A stack of three layers of electrons and holes

Fermions with the Coulomb interaction fill parallel planes, each with density 1/(πr_s²) and a neutralizing background in that plane, with no tunnelling. In Hartree units, we bound the ground-state energy per particle, ε, for d = 0.8, 3 and 4.

Layer | Height z | Charge | r_s | Flavours | Principal masses
1 | 0 | −1 | 2 | 6 | 2
2 | d | 1 | 2 | 2 | 1, 4
3 | 2d | −1 | 1.5 | 2 | 1

Bounds on ε are rounded outwards (lower ones down, upper ones up). Gaps and the trial's gain come from the printed numbers.

A layer with ν flavours has kinetic energy at least t = 1/(ν m r_s²), and its Fermi sea has the exchange energy −8/(3π√ν r_s), with m the masses' geometric mean and exchange reduced by the ellipse. From above, each layer is independently a sea, a polarized sea or a crystal (a polarized determinant of Gaussians on a triangular lattice). Let x be its share of the particles.

Layer | Share x | t | Exchange | Best state | Kinetic | Potential
1 | 9/34 | 0.0208 | −0.173 | crystal | 0.1574 | −0.4584
2 | 9/34 | 0.0625 | −0.291 | polarized | 0.1250 | −0.4120
3 | 16/34 | 0.2222 | −0.400 | sea | 0.2222 | −0.4001
So Σxt = 0.1266 and ε ≤ −0.239.

From below (Onsager, Lieb–Narnhofer), smear each charge of layer i, and its background, over a ball of radius Rᵢ, and let zᵢⱼ be the layers' distances. By Newton's theorem that can only lower repulsion, and leaves attraction alone if Rᵢ + Rⱼ ≤ zᵢⱼ. The smeared energy is positive, once the self-energies 3x/(5R) are added. A sheet's potential is −2πn|z|, so unsmearing the backgrounds costs xᵢ⟨|zᵢⱼ + h − h′| − zᵢⱼ⟩/r_s,j² for each ordered pair of layers, h and h′ being heights in their balls. Within a layer that's 18xR/(35r_s²). For hollow shells 3/5 and 18/35 become 1/2 and 2/3.

d = 0.8 | 1 | 2 | 3
R | 0.49 | 0.31 | 0.49
R/r_s | 0.25 | 0.16 | 0.33
self-energy | 0.3241 | 0.5123 | 0.5762
own background | 0.0167 | 0.0106 | 0.0527
Opposite charges about touch for 1–2 (0.49 + 0.31 ≤ 0.8) and 2–3 (0.31 + 0.49 ≤ 0.8). No two layers' balls overlap. So ε ≥ 0.1266 − 1.4126 − 0.0800, which certifies −1.366.

d = 3 | 1 | 2 | 3
R | 1.55 | 1.45 | 1.55
R/r_s | 0.78 | 0.73 | 1.0
self-energy | 0.1025 | 0.1095 | 0.1822
own background | 0.0528 | 0.0493 | 0.1667
Opposite charges about touch for 1–2 (1.55 + 1.45 ≤ 3) and 2–3 (1.45 + 1.55 ≤ 3). No two layers' balls overlap. So ε ≥ 0.1266 − 0.3942 − 0.2688, which certifies −0.537.

d = 4 | 1 | 2 | 3
R | 2 | 2 | 1.62
R/r_s | 1.0 | 1.0 | 1.1
self-energy | 0.0794 | 0.0794 | 0.1743
own background | 0.0681 | 0.0681 | 0.1743
Opposite charges about touch for 1–2 (2 + 2 ≤ 4). No two layers' balls overlap. So ε ≥ 0.1266 − 0.3331 − 0.3105, which certifies −0.517.

ε ≥ | d = 0.8 | d = 3 | d = 4
equal shells | −1.215 (R = 0.4) | −0.549 (R = 1.48) | −0.549 (R = 1.48)
unequal shells | −1.155 | −0.545 | −0.542
unequal balls | −1.366 | −0.537 | −0.517
best gap/0.366, the trial's gain over Σxt | 250% | 81% | 76%